Weighted cluster bounds for the depleted Kondo model on the square lattice of plaquettes at n = 1/2

Spin-½ electrons move on an infinite two-dimensional lattice with sites A, B, C and D in each cell. Each site i of kind A or D also has a localized spin ½, labelled i′. Each cell's bonds, with the far end's cell offset in brackets, are of two types:
  α (in plaquettes): A–B, A–C, B–D, C–D, with t = 1
  β (between plaquettes): B–A(1,0), D–C(1,0), C–A(0,1), D–B(0,1), with t = 0.7
Each site has four bonds.

  H = −Σ_bonds t T_ij + Σ_sites J_K S_i·S_i′,

with T_ij = Σ_σ (c†_iσ c_jσ + h.c.), n_i = n_i↑ + n_i↓ and S_i the spin at i. Here J_K = 1.5 on A and D; J_K = 0 on B and C. There are n = 1/2 electrons per site, or 2 per cell, and e is the ground-state energy per site. How well do clusters of 2 to 6 sites, and stars, bound e from below?

Bounds are rounded outwards (lower ones down, upper ones up), and levels are rounded down unless marked “about”. Unless stated otherwise, gaps and percentages come from the printed numbers.

Single bonds. Sharing each site's terms equally among its bonds writes H − μ Σ n_i, with μ = −3.4, as a sum of two-site operators h.
  α, 4 per cell (1 = A, 2 = B): h = −T_12 + 0.375 S_1·S_1′ + 0.85(n_1 + n_2). With N = 0 to 4 electrons the lowest levels are 0, −0.3005, −0.3073, 1.3995 and 3.4.
  β, 4 per cell (1 = B, 2 = A): h = −0.7 T_12 + 0.375 S_2·S_2′ + 0.85(n_1 + n_2). The levels are 0, −0.0047, 0.2891, 1.6953 and 3.4.
A cell has ⟨Σ n_i⟩ = 2, so e ≥ [4 × (−0.3073) + 4 × (−0.0047) − 3.4 × 2]/4 = −2.0120.

Stars. Give each site its own terms, with μ = −1, and half of each of its bonds. Its neighbours then enter through a single orbital 2, with hopping ½√(Σt²).
  A and D: Σt² = 2 × 1² + 2 × 0.7², so h = −√0.745 T_12 + 1.5 S_1·S_1′ + n_1, with lowest levels 0, −0.9279, −1.1184, −0.4315 and 2 for N = 0 to 4.
  B and C: Σt² = 2 × 1² + 2 × 0.7², so h = −√0.745 T_12 + n_1, with lowest levels 0, 0.5 − 0.05√398 ≥ −0.4975, 1 − 0.1√398 ≥ −0.9950, 1.5 − 0.05√398 ≥ 0.5025 and 2 for N = 0 to 4.
So e ≥ [2 × (−1.1184) + 2 × (−0.9950) − 1 × 2]/4 = −1.5567.

Upper bounds come from trial states. Uncorrelated sites, filled at random so as to minimize just the on-site terms, have energy −0.5625. A Fermi sea among frozen local spins (hardly any net spin) gives e ≤ −1.1558. Separate strips holding 3/4 of the bonds, in matrix-product states of bond dimension 120, give e ≤ −1.1665. A gap is the distance from a lower bound to −1.1665, relative to the energy −0.5625 + 1.1665 = 0.6040 gained over the uncorrelated sites.

Anderson's clusters. Averaging a ground state over the lattice's symmetries keeps its energy and gives equivalent terms equal means. The equivalent sites are A ~ D and B ~ C. So if a cluster operator h has the same total coefficient, for each type of term, as one cell of H − μ Σ n_i, then 4e − 2μ = ⟨h⟩, which is at least the lowest level λ of h over all sectors of particle number and Sᶻ. Each bound has its own best μ, and a cluster's means refer to a mixture of the lowest states of h with the right density. The table gives the lower bound on e when each total is shared equally, and when the shares are optimized. Sites are named by position, so B10 is site B of cell (1,0).
row | sites | shape | bonds | largest sector | equal weights | optimized | gap | seconds
(a) | B00 D00 A10 | path | 1α 1β | 28 | −1.8284 | −1.8031 | 105% | <0.1
(b) | B00 D00 A10 C10 | 4-ring | 2α 2β | 104 | −1.7473 | −1.7473 | 96% | <0.1
(c) | A00 B00 D00 A10 | star | 2α 1β | 173 | −1.7619 | −1.7379 | 95% | 0.2
(d) | A00 B00 C00 D00 A01 | 4-ring, one dangling site | 4α 1β | 650 | −1.7931 | −1.6121 | 74% | 0.6
(e) | B00 C00 D00 B01 C10 | star | 2α 2β | 200 | −1.6591 | −1.6365 | 78% | 0.2
(f) | A00 B00 C00 D00 A01 B01 | two 4-rings | 5α 2β | 2136 | −1.5600 | −1.4929 | 54% | 5
(g) | A00 B00 C00 D00 B01 C10 | 4-ring, two dangling sites | 4α 2β | 1250 | −1.6094 | −1.5142 | 58% | 1
With equal weights (d) loses to some smaller cluster. At equal size, optimized (c) beats (b) despite having fewer bonds.

Number the sites as listed, from 1. Row (a) has bonds α 12, β 13. Its optimized weights, at μ = −3.15, round to
  h = −4 T_12 − 2.8 T_13 + 1.57 S_2·S_2′ + 1.43 S_3·S_3′ + 3.75 n_2 + 2.55 n_3 + 6.3 n_1.
With 0, 1, 2, … electrons the lowest levels are about 0.00, −0.913, −0.912, 1.48, 5.27, 14.89, 25.20. The proved minimum gives e ≥ [−0.9128 − 3.15 × 2]/4 = −1.8032. A separate certificate, not shown, has less rounded coefficients, and its own minimum over all particle numbers gives −1.8031.

Row (c) has bonds α 12 23, β 24. Its optimized weights, at μ = −3.13, round to
  h = −4(T_12 + T_23)/2 − 2.8 T_24 + 1.82(S_1·S_1′ + S_3·S_3′)/2 + 1.18 S_4·S_4′ + 3.61(n_1 + n_3)/2 + 2.65 n_4 + 6.26 n_2.
The levels are about 0.00, −0.650, −0.691, 0.47, 2.31, 4.67, 7.60, 16.16, 25.04. The proved minimum gives e ≥ [−0.6914 − 3.13 × 2]/4 ≥ −1.7379.

Row (d) has bonds α 12 13 24 34, β 35. Its optimized weights, at μ = −2.04, round to
  h = −1.33(T_12 + T_24)/2 − 2.67(T_13 + T_34)/2 − 2.8 T_35 + 2.15(S_1·S_1′ + S_4·S_4′)/2 + 0.85 S_5·S_5′ + 1.92(n_1 + n_4)/2 + 2.16 n_5 + 0.39 n_2 + 3.69 n_3.
The levels are about 0.00, −1.43, −2.372, −2.365, −1.95, −1.52, −0.39, 1.51, 3.73, 9.83, 16.32. The proved minimum gives e ≥ [−2.3719 − 2.04 × 2]/4 ≥ −1.6130. A separate certificate with less rounded coefficients gives −1.6121.

Row (g) has bonds α 12 13 24 34, β 45 46. In its certificate, at μ = −1.6, h is the sum over rows of the coefficient times the average of the operators.
operators | equal share | mean at equal shares (uncertified) | optimized coefficient, rounded
T_ij on α bonds, total −4:
  T_12, T_13 | 1/2 | 0.72 | −1.17
  T_24, T_34 | 1/2 | 0.74 | −2.83
S_i·S_i′ on A and D, total 3:
  S_1·S_1′ | 1/2 | −0.30 | 0.12
  S_4·S_4′ | 1/2 | −0.09 | 2.88
n_i on A and D, total 3.2:
  n_1 | 1/2 | 0.48 | 0.46
  n_4 | 1/2 | 0.75 | 2.74
n_i on B and C, total 3.2:
  n_2, n_3 | 1/2 | 0.37 | 2.11
  n_5, n_6 | 1/2 | 0.41 | 1.09
The terms that leave no choice add −2.8(T_45 + T_46)/2.
The levels are about 0.00, −2.19, −2.854, −2.858, −2.71, −2.16, −1.62, −0.56, 0.49, 1.66, 3.06, 6.45, 12.80. The proved minimum gives e ≥ [−2.8578 − 1.6 × 2]/4 ≥ −1.5145. A separate certificate with less rounded coefficients gives −1.5142. Equal weights let ⟨n_4⟩ exceed ⟨n_1⟩ by 0.27, and the optimum brings both to about 0.65.

Reweighting (g) gains 0.0952, or 21% of its gap at equal weights. By the unrounded bounds of separate runs, reweighting only S_i·S_i′ gives 26% of that gain, only n_i gives 21% and only T_ij gives under 1%. Reweighting all but S_i·S_i′ gives 24%, all but n_i gives 29% and all but T_ij gives 63%.

The gap 0.3477 of (g) splits among the terms of H by the difference of their uncertified means:
term | coefficient per site | mean in the bound | in the best trial state | part of the gap
T_ij on α bonds | −1 | 0.7663 | 0.7677 | −0.001
T_ij on β bonds | −0.7 | 0.8931 | 0.2032 | 0.483
S_i·S_i′ on A and D | 0.75 | −0.1637 | −0.3420 | −0.134

Result: −1.4929 ≤ e ≤ −1.1665, a gap of 54%. The lower bound comes from row (f), by a separate certificate that is not shown. The best mean-field energy found, −1.1558, is too high by 0.0107 to 0.3371.